Raising a lower bound with T1 and T2 operators, a few at a time: 6 electrons in 5 orbitals of propadienone with its C1–C2 bond stretched to 2.05 Å

Propadienone (C₃H₂O, SMILES C=C=C=O, with its heavy atoms numbered from the left), with its C1–C2 bond stretched from 1.31 to 2.05 Å. It lies in the xy plane. Bond lengths in Å: C2–C3 1.27. We keep 6 electrons in 5 delocalized RHF/6-31G* orbitals, named by their main parts, and freeze the other 22. Filled in the mean field: 1 = p(O) − σ(C1–C2), 2 = p(O) + σ(C1–C2), 3 = πz(C1–C2–C3). Empty: 4 = πz*(C1–C2), 5 = σ*(C1–C2).

Let a_p and b_p remove an up and a down electron from orbital p, and E_pq = a_p†a_q + b_p†b_q. Then H = Σ h_pq E_pq + ½ Σ (pq|rs) (E_pq E_rs − δ_qr E_ps) is defined by these rounded integrals, with h_pq = h_qp and (pq|rs) = (qp|rs) = (rs|pq). Any others are set to zero. That can drop small repulsion integrals, apart from their mean field, which we add to h. With that and the rounding, this H is only a model of the active space. Energies are in millihartree.
h11 = −2154, h22 = −2038, h33 = −1881, h44 = −1705, h55 = −1809, h12 = 49, h15 = −135, h25 = 74, h34 = 141
(11|11) = 398, (11|22) = 344, (11|33) = 334, (11|44) = 342, (11|55) = 434, (22|22) = 484, (22|33) = 257, (22|44) = 238, (22|55) = 272, (33|33) = 373, (33|44) = 355, (33|55) = 388, (44|44) = 445, (44|55) = 441, (55|55) = 573
(12|12) = 172, (13|13) = 22, (14|14) = 15, (15|15) = 117, (23|23) = 8, (24|24) = 7, (25|25) = 48, (34|34) = 127, (35|35) = 19, (45|45) = 30
(11|12) = −53, (11|15) = 19, (11|25) = −7, (11|34) = −16, (22|12) = 124, (22|15) = 12, (22|25) = −22, (22|34) = −30, (33|12) = −66, (33|15) = 39, (33|25) = −18, (33|34) = −49, (44|12) = −105, (44|15) = −33, (44|25) = 31, (44|34) = 54, (55|12) = −160, (55|15) = 13, (55|25) = 7, (55|34) = 6
(12|15) = 6, (12|25) = −19, (12|34) = −27, (13|23) = −12, (13|24) = −2, (13|35) = 7, (13|45) = −23, (14|24) = −8, (14|35) = −16, (14|45) = −5, (15|25) = −73, (15|34) = −93, (23|35) = −3, (23|45) = 14, (24|35) = 9, (24|45) = 5, (25|34) = 60, (35|45) = −2

E₀ is the lowest energy of this finite-basis H for 6 electrons with total spin 0. ⟨H⟩ is linear in the moments γ_pq = ⟨E_pq⟩ and Γ(pq|rs) = ⟨E_pq E_rs⟩ − δ_qr γ_ps, the spin-free one- and two-electron reduced density matrices (RDMs). As H is real, we can take the state to be real, with γ_pq = γ_qp and Γ(pq|rs) = Γ(rs|pq) = Γ(qp|sr). Minimizing ⟨H⟩ over all values of the moments that meet a chosen set of necessary conditions is a semidefinite program, and gives a lower bound (the variational 2-RDM method, or bootstrap).

Our operators are the excitations E_pq, the triplet excitations M_pq = √6 b_p†a_q, the singlet pairs S_pq = b_q a_p + b_p a_q, the triplet pairs T_pq = √6 a_q a_p, the hole pairs S† and T†, and c_p = √2 a_p and c†. The square roots only clear fractions. Averaging a state over all directions of its spin leaves γ and Γ unchanged, so we always do so, for trial states too. Then γ and Γ determine the averages of our operators' products, through ⟨a_p†a_q⟩ = γ_pq/2, ⟨a_p†b_r†b_s a_q⟩ = [2Γ(pq|rs) + Γ(ps|rq)]/6 and ⟨a_p†a_r†a_s a_q⟩ = [Γ(pq|rs) − Γ(ps|rq)]/6, and the same with a and b exchanged.

The N-representability conditions that we impose are:
- Sum rules, two for the number of electrons and one for the total spin: Σ γ_pp = 6, Σ_r Γ(pq|rr) = 5γ_pq and Σ_r Γ(pr|rq) = −γ_pq.
- The square O†O has ⟨O†O⟩ ≥ 0 for every real combination O of the operators in a chosen basis, so that their moment matrix ⟨A†B⟩ is positive semidefinite. It has a block for each type of operator, and the constant 1 counts as type E. Complete blocks give the P (S, T), Q (S†, T†) and G (E, M) conditions.

For a cubic operator O, the three-body terms cancel in the anticommutator {O†, O} = O†O + OO†, which we take as its square. So ⟨{O†, O}⟩ ≥ 0 is one more condition on the same moments (Erdahl). Cubic operators in the basis get blocks of their own, with entries ⟨{A†, B}⟩. The blocks Ec and Ma hold the products E_pq c_r (spin 1/2) and M_pq a_r (spin 3/2), and if complete they give the T2 condition. Sc and Ta hold S_pq c_r (spin 1/2) and T_pq a_r (spin 3/2), and give T1. Not all are independent, as S_pq c_r + S_qr c_p + S_rp c_q = 0. As in the T2′ condition, block Ec can also take linear operators L′ and L″, through ⟨(O + L′)†(O + L′) + (O + L″)(O + L″)†⟩ ≥ 0. We still write this as ⟨{O†, O}⟩, counting L′ and L″ among O's terms and marking them, as in c1′ and c1″.

This H is small enough to diagonalize, so we do that first. To make a trial state, we take the main kets of the exact lowest state, and optimize and round their amplitudes. This trial state, which we don't normalize, gives an upper bound. In its kets, pq creates the singlet pair a_p†b_q† + a_q†b_p†, and pp creates a_p†b_p†.
ψ = 500|11 22 33⟩ − 149|11 22 44⟩ + 66|11 22 34⟩ − 54|22 33 55⟩ − 35|12 33 55⟩ − 30|13 22 45⟩ + 25|22 44 55⟩ − 24|11 33 55⟩ + 20|11 23 45⟩ + 19|15 22 34⟩ + 17|12 44 55⟩ + 17|15 22 33⟩ − 14|11 25 34⟩ − 13|15 22 44⟩ − 12|11 22 55⟩ − 12|11 25 33⟩ + 11|11 44 55⟩ + 9|11 25 44⟩ − 9|22 33 44⟩ − 4|12 33 44⟩ − 4|22 34 55⟩ − 2|12 34 55⟩
Its energy is U ≈ −7656.342, and its correlation energy, counted from its first ket, is 101. The orbitals hold 1.94, 1.97, 1.77, 0.23 and 0.09 electrons. By the gap we mean U minus the lower bound, and by a gain or loss a rise or fall of the lower bound. We also use E₀ to judge our progress and decide when to stop.

We start with every linear and quadratic operator in the basis. The bound is then −7661.73.

At each step we look for single operators or small groups that would rule out the current minimizer, and shortlist them, mainly by cheap estimates that use ψ. We try each candidate by solving again, and keep the one that raises the bound most per operator. Those that we show or work through are picked afterwards: the winner, and a sample that favours large gains and violations. Choices are made before rounding, and ties or very near ties are broken arbitrarily. Gains, losses and computed bounds follow from the rounded gaps, so a very small gain or loss shows as zero. Moments, matrix entries, weights and other diagnostics are each rounded from unrounded values, so they can disagree in the last digits, or show as zero when small. Numbers are computed in floating point unless they are called proved. Proved bounds are rounded outwards, and the windows between them come from the printed numbers, as do percentages. By the minimizer we mean the optimal moments, taken near their analytic centre if they aren't unique.

The dual solution is a certificate: it writes ⟨H⟩ as the bound plus nonnegative terms, such as weighted squares. A term's slack is its value in ψ, so the slacks add up to the gap and show where the bound, or ψ, falls short. In a tight certificate, an operator's square can therefore have a large weight only if the operator nearly annihilates ψ. A certificate's split into squares isn't unique, so squares that we quote in different places can come from different splits. In tables, O combines the new operators, and perhaps some already in the basis, so that its square has a negative average at the minimizer.

Step 1. The gap is 5.39. We try 22 candidates, and show 9.
Terms with most slack, taking at most one from each block: the square of E15 − 0.86 E34 − 0.65 E25 − 0.44 E43 + … with weight 126 has 2.4; the square of T34† − 0.83 T15† + 0.54 T25† − 0.1 T12† with weight 21 has 0.5.
add | O | ⟨{O†, O}⟩ | in ψ | gain
M13a4, M23a4, M31a4, M34a5, M44a5 | M44a5 − 0.6 M13a4 + 0.4 M23a4 + 0.1 M31a4 − 0.1 M34a5 | −0.039 | 0.010 | 1.50
M13a4, M34a5, M44a5 | M44a5 − 0.9 M13a4 − 0.14 M34a5 | −0.037 | 0.014 | 0.54
M31a4, M32a4, M33a5, M34a5, M44a5 | M44a5 − 0.6 M33a5 + 0.4 M31a4 − 0.3 M32a4 − 0.2 M34a5 | −0.053 | 0.019 | 1.08
M31a4, M34a5, M44a5 | M44a5 + 0.2 M31a4 − 0.14 M34a5 | −0.021 | 0.0087 | 0.65
M31a5, M32a5, M51a4, M52a4, M54a5 | M31a5 + 0.9 M54a5 − 0.7 M32a5 + 0.1 M51a4 − 0.1 M52a4 | −0.046 | 0.0046 | 0.53
S13c5, S33c4 | S33c4 − 0.3 S13c5 | −0.011 | 0.0030 | 0.17
S15c3, S25c3, S33c4, S55c3 | S33c4 + 0.4 S15c3 − 0.3 S25c3 + 0.1 S55c3 | −0.027 | 0.0053 | 0.35
S15c4, S25c4, S44c3 | S44c3 + 0.3 S15c4 − 0.2 S25c4 | −0.019 | 0.0037 | 0.23
S34c5, S35c4, S44c1, S44c2, S44c5 | S34c5 − 0.8 S35c4 + 0.3 S44c1 − 0.2 S44c2 + 0.2 S44c5 | −0.069 | 0.012 | 1.01
We keep M13a4, M23a4, M31a4, M34a5 and M44a5. To see why M44a5 and M34a5 go together, note that (M44a5)†|11 22 34⟩ = (M34a5)†|11 22 33⟩. These kets have amplitudes 66 and 500 in ψ, so they cancel in the adjoint of M44a5 − 0.13 M34a5. Its square averages to 0.018 in ψ, against 0.11 for M44a5 alone. The new certificate has M34a5 in the square of M44a5 − 0.24 M13a4 + 0.15 M31a4 − 0.14 M34a5 + …, with weight 53, and its cross terms with M34a5 supply 44 of the coefficient 108 of Γ(34|44) in ⟨H⟩.

Step 2. The gap is 3.89. We try 26 candidates, and show 9.
Slack in each block or other part of the certificate, leaving out any that rounds to zero: E 2.09, M 0.49, S 0.10, S† 0.44, T† 0.38, Ma 0.39.
Terms with most slack: the square of E15 − 0.63 E25 − 0.48 E34 − 0.32 E43 + … with weight 186 has 1.9; the square of M34 + 0.84 M15 + 0.61 M33 + 0.55 M11 + … with weight 17 has 0.5.
(a) The minimizer has Γ(44|44) = 0.165 (0.161 in ψ) and Γ(15|43) = −0.101 (−0.087 in ψ; coefficient −186 in ⟨H⟩, counting every term with this moment). For A = M44a5, B = M31a4, C = M34a5 and D = M32a4,
⟨{A†, A}⟩ = 3γ44 − 3Γ(44|44) − Γ(44|55) − 2Γ(45|54) = 0.1119
⟨{A†, B}⟩ = Γ(13|45) + 2Γ(15|43) = −0.085, ⟨{B†, B}⟩ = 3γ33 − 2Γ(11|33) + Γ(11|44) − Γ(13|31) − Γ(14|41) − 2Γ(33|44) − Γ(34|43) = 0.58
⟨{A†, C}⟩ = 3γ34 − 3Γ(34|44) − 2Γ(34|55) − Γ(35|54) = 0.689, ⟨{B†, C}⟩ = Γ(13|35) + Γ(14|45) + 2Γ(15|33) − Γ(15|44) = 0.11, ⟨{C†, C}⟩ = 3γ33 − 2Γ(33|44) − 2Γ(33|55) − Γ(34|43) − Γ(35|53) + Γ(44|55) − Γ(45|54) = 5.00
⟨{A†, D}⟩ = Γ(23|45) + 2Γ(25|43) = 0.069, ⟨{B†, D}⟩ = −2Γ(12|33) + Γ(12|44) − Γ(13|32) − Γ(14|42) = −0.05, ⟨{C†, D}⟩ = Γ(23|35) + Γ(24|45) + 2Γ(25|33) − Γ(25|44) = −0.07, ⟨{D†, D}⟩ = 3γ33 − 2Γ(22|33) + Γ(22|44) − Γ(23|32) − Γ(24|42) − 2Γ(33|44) − Γ(34|43) = 0.54
So O = A + 0.2B − 0.14C − 0.1D has ⟨{O†, O}⟩ = −0.0083, against 0.0039 in ψ.
Adding M32a4 gains 0.37.
(b) The minimizer has Γ(34|43) = 0.047 (0.038 in ψ; coefficient 127 in ⟨H⟩) and Γ(44|44) = 0.165 (0.161 in ψ). For A = M44a5, B = M33a5 and C = M34a5,
⟨{A†, A}⟩ = 3γ44 − 3Γ(44|44) − Γ(44|55) − 2Γ(45|54) = 0.112
⟨{A†, B}⟩ = −Γ(33|44) − 2Γ(34|43) = −0.158, ⟨{B†, B}⟩ = 3γ33 − 3Γ(33|33) − Γ(33|55) − 2Γ(35|53) = 0.236
⟨{A†, C}⟩ = 3γ34 − 3Γ(34|44) − 2Γ(34|55) − Γ(35|54) = 0.689, ⟨{B†, C}⟩ = −3Γ(33|34) + Γ(34|55) − Γ(35|54) = −0.72, ⟨{C†, C}⟩ = 3γ33 − 2Γ(33|44) − 2Γ(33|55) − Γ(34|43) − Γ(35|53) + Γ(44|55) − Γ(45|54) = 5.00
So O = A + 0.4B − 0.08C has ⟨{O†, O}⟩ = −0.0088, against 0.00016 in ψ.
Adding M33a5 gains 0.47.
Gains from other candidates: M11a5 → 0.03; M12a5 → 0.16; M42a3 → 0.31; M52a5 → 0.03; M53a4 → 0.07; S14c5, S24c5 and S33c4 → 0.08; S35c4 and S44c5 → 0.08.
We keep M33a5, which takes two electrons from πz(C1–C2–C3) and σ*(C1–C2) and puts one into πz(C1–C2–C3).

Step 3. The gap is 3.42. We try 24 candidates, and show 8.
(a) The minimizer has Γ(33|55) = 0.135 (0.121 in ψ) and Γ(15|43) = −0.101 (−0.087 in ψ; coefficient −186 in ⟨H⟩). For A = M33a5, B = M31a4, C = M32a4 and D = M34a5,
⟨{A†, A}⟩ = 3γ33 − 3Γ(33|33) − Γ(33|55) − 2Γ(35|53) = 0.211
⟨{A†, B}⟩ = Γ(13|45) − Γ(15|43) = 0.211, ⟨{B†, B}⟩ = 3γ33 − 2Γ(11|33) + Γ(11|44) − Γ(13|31) − Γ(14|41) − 2Γ(33|44) − Γ(34|43) = 0.588
⟨{A†, C}⟩ = Γ(23|45) − Γ(25|43) = −0.146, ⟨{B†, C}⟩ = −2Γ(12|33) + Γ(12|44) − Γ(13|32) − Γ(14|42) = −0.048, ⟨{C†, C}⟩ = 3γ33 − 2Γ(22|33) + Γ(22|44) − Γ(23|32) − Γ(24|42) − 2Γ(33|44) − Γ(34|43) = 0.55
⟨{A†, D}⟩ = −3Γ(33|34) + Γ(34|55) − Γ(35|54) = −0.737, ⟨{B†, D}⟩ = Γ(13|35) + Γ(14|45) + 2Γ(15|33) − Γ(15|44) = 0.12, ⟨{C†, D}⟩ = Γ(23|35) + Γ(24|45) + 2Γ(25|33) − Γ(25|44) = −0.07, ⟨{D†, D}⟩ = 3γ33 − 2Γ(33|44) − 2Γ(33|55) − Γ(34|43) − Γ(35|53) + Γ(44|55) − Γ(45|54) = 5.02
So O = A − 0.4B + 0.2C + 0.16D has ⟨{O†, O}⟩ = −0.020, against 0.015 in ψ.
Adding M32a4 gains 0.29.
(b) The minimizer has γ55 = 0.097 (0.090 in ψ) and Γ(35|53) = −0.083 (−0.078 in ψ; coefficient 19 in ⟨H⟩). For A = S35c4 and B = S44c5,
⟨{A†, A}⟩ = 4 − 2γ33 − 2γ44 − 2γ55 + Γ(33|44) + 2Γ(33|55) + 2Γ(35|53) + Γ(44|55) = 0.0279
⟨{A†, B}⟩ = 2γ34 − 2Γ(34|44) − 2Γ(34|55) − 2Γ(35|54) = 0.453, ⟨{B†, B}⟩ = 8 − 8γ44 − 4γ55 + 4Γ(44|44) + 4Γ(44|55) = 6.68
So O = A − 0.07B has ⟨{O†, O}⟩ = −0.0028, against 0.0032 in ψ.
Adding S35c4 and S44c5 gains 0.01.
Gains from other candidates: M11a5 → 0.02; M12a5 → 0.03; M31a3 → 0.02; M42a3 → 0.18; M52a5 → 0.02; M53a4 → 0.14.
We keep M32a4, which takes two electrons from p(O) + σ(C1–C2) and πz*(C1–C2) and puts one into πz(C1–C2–C3).

Step 4. The gap is 3.13. We try 23 candidates, and show 7.
The minimizer has Γ(35|45) = 0.003 (−0.006 in ψ; coefficient −4 in ⟨H⟩) and Γ(33|55) = 0.133 (0.121 in ψ). For A = M44a5, B = M53a4, C = M31a4 and D = M34a5,
⟨{A†, A}⟩ = 3γ44 − 3Γ(44|44) − Γ(44|55) − 2Γ(45|54) = 0.119
⟨{A†, B}⟩ = 3Γ(35|45) = 0.0102, ⟨{B†, B}⟩ = 3γ55 + Γ(33|44) − 2Γ(33|55) − Γ(34|43) − Γ(35|53) − 2Γ(44|55) − Γ(45|54) = 0.009
⟨{A†, C}⟩ = Γ(13|45) + 2Γ(15|43) = −0.084, ⟨{B†, C}⟩ = −3Γ(13|53) = −0.009, ⟨{C†, C}⟩ = 3γ33 − 2Γ(11|33) + Γ(11|44) − Γ(13|31) − Γ(14|41) − 2Γ(33|44) − Γ(34|43) = 0.58
⟨{A†, D}⟩ = 3γ34 − 3Γ(34|44) − 2Γ(34|55) − Γ(35|54) = 0.688, ⟨{B†, D}⟩ = 3Γ(35|35) = −0.079, ⟨{C†, D}⟩ = Γ(13|35) + Γ(14|45) + 2Γ(15|33) − Γ(15|44) = 0.11, ⟨{D†, D}⟩ = 3γ33 − 2Γ(33|44) − 2Γ(33|55) − Γ(34|43) − Γ(35|53) + Γ(44|55) − Γ(45|54) = 5.00
So O = A − B + 0.2C − 0.16D has ⟨{O†, O}⟩ = −0.024, against 0.012 in ψ.
Adding M53a4 gains 0.15.
Other candidates:
add | O | ⟨{O†, O}⟩ | in ψ | gain
M31a3 | M33a5 − 0.5 M31a4 − 0.4 M31a3 + 0.2 M32a4 + 0.14 M34a5 | −0.0083 | 0.011 | 0.13
M33a4, M54a5 | M33a4 + 0.9 M54a5 | −0.0026 | 0.020 | 0.01
M41a3 | M33a5 − 0.6 M31a4 + 0.2 M32a4 + 0.16 M34a5 + 0.09 M41a3 | −0.0059 | 0.0054 | 0.16
M42a3 | M33a5 + 0.5 M32a4 − 0.36 M31a4 + 0.16 M34a5 − 0.08 M42a3 | −0.0037 | 0.0074 | 0.08
M51a5 | M44a5 − 0.2 M51a5 + 0.16 M31a4 − 0.15 M34a5 − 0.11 M32a4 | −0.0011 | 0.0050 | 0.03
S35c4, S44c5 | S35c4 − 0.07 S44c5 | −0.0059 | 0.0032 | 0.05
We keep M41a3, which takes two electrons from p(O) − σ(C1–C2) and πz(C1–C2–C3) and puts one into πz*(C1–C2).

Step 5. The gap is 2.969. We try 23 candidates, and show 4.
Gains from some candidates: M31a3 → 0.079; M33a4, M53a5 and M54a5 → 0.071; M53a4 → 0.120; S35c4 and S44c5 → 0.058.
A larger group can help where its members can't. So when progress is slow, we may also add many of a block's operators at once, and repeatedly drop those that the certificate needs least. Of the groups along the way that are small enough for one step (never over 14) and keep over 15% of the gain that the pruning starts with, we take the one that gains most per operator. Blocks that are hardly violated or lack fewer than four operators are left out. A dash means that the operators added gain too little to be worth pruning, or that pruning left no such group. In block Ec the pruning starts from only 64 of the missing operators.
block | lowest eigenvalue if complete | missing operators | gain from all | group left by pruning | its gain | per operator
Ec | −0.027 | 135 | 1.894 | E12c1, E14c4, E15c5, E22c1, E25c5, E33c5, E34c5, E35c3, E35c4, E44c5, E53c3, E53c4, c1′, c2′ | 0.167 | 0.012
Ma | −0.025 | 42 | 0.408 | M31a3, M32a3 | 0.119 | 0.060
Sc | −0.027 | 50 | 0.407 | S33c1, S33c2, S34c2, S35c4, S44c2, S44c5, S55c1, S55c2 | 0.162 | 0.020
We keep M53a4, which takes two electrons from πz(C1–C2–C3) and πz*(C1–C2) and puts one into σ*(C1–C2).

Step 6. The gap is 2.849. We try 25 candidates, and show 4.
Slack by part: E 1.84, M 0.29, S 0.09, S† 0.50, T† 0.01, Ma 0.12.
Gains from some candidates: M31a3 → 0.043; M31a3 and M32a3 → 0.074; M33a4 and M54a5 → 0.000; S35c4 and S44c5 → 0.030.
We again add many operators at once and prune them. In block Ec the pruning starts from only 64 of the missing operators.
block | lowest eigenvalue if complete | missing operators | gain from all | group left by pruning | its gain | per operator
Ec | −0.021 | 135 | 1.774 | – | – | –
Ma | −0.018 | 41 | 0.288 | M31a3, M32a3 | 0.074 | 0.037
Sc | −0.019 | 50 | 0.287 | S14c5, S25c4, S33c2, S34c2, S35c4, S44c1, S44c2, S44c3, S44c5, S45c1, S45c2, S55c1, S55c2, S55c3 | 0.085 | 0.0061
We keep M31a3, which takes two electrons from p(O) − σ(C1–C2) and πz(C1–C2–C3) and puts one into πz(C1–C2–C3).

With 10 operators added, the bound is −7659.148 and the gap is 2.806. We stop here, after trying two more steps and undoing them, because they gain little per operator. The first one's best candidate, M32a3, M42a3 and M43a5, would gain 0.116, which is only 0.039 per operator. Adding many operators at once and pruning them gives no better small group.

Gains from completing one block: Ec → 1.731; Ma → 0.245; Sc → 0.244; Ta → 0.000.
Completing every cubic block would leave a gap of 1.073.

The sum-of-squares certificate for the conditions that we chose, rounded to rational numbers and verified in exact arithmetic, proves E₀ ≥ −7659.149. These are some of its main squares:
weight | operator | slack
189 | E15 − 0.63 E25 − 0.48 E34 − 0.32 E43 + … | 1.76
76 | E11 + 0.67 E21 + 0.56 E55 − 2.92 + … | 0.03
27 | S44 + 0.38 S55 + 0.3 S34 + 0.27 S33 + … | 0.08
85 | M44a5 + 0.38 M33a5 − 0.09 M34a5 − 0.05 M31a3 + … | 0.05
50 | M13a4 − 0.66 M23a4 + 0.31 M33a5 + 0.09 M53a4 + … | 0.02
20 | M33a5 − 0.63 M31a4 + 0.24 M32a4 + 0.15 M34a5 + … | 0.07
Note that E15|15 22 34⟩ = 2 E43|11 22 33⟩ and E15|13 22 45⟩ = −E43|11 22 33⟩. In ψ, |15 22 34⟩, |13 22 45⟩ and |11 22 33⟩ have amplitudes 19, −30 and 500, so they cancel in E15 − 0.14 E43. Its square averages to 0.042 in ψ, against 0.071 for E15 alone.
Since E21 puts an electron into the nearly full p(O) + σ(C1–C2), it nearly annihilates ψ, and its square averages to only 0.038 there.
Note that S44|11 22 44⟩ = S33|11 22 33⟩. These kets have amplitudes −149 and 500 in ψ, so they cancel in S44 + 0.3 S33. Its square averages to 0.0064 in ψ, against 0.32 for S44 alone.

With the trial state, we have proved −7659.149 ≤ E₀ ≤ −7656.342, a window of 2.807, or 2.8% of ψ's correlation energy. Our earlier diagonalization gave E₀ ≈ −7656.459, so the lower bound is off by 2.690 and the upper by 0.117.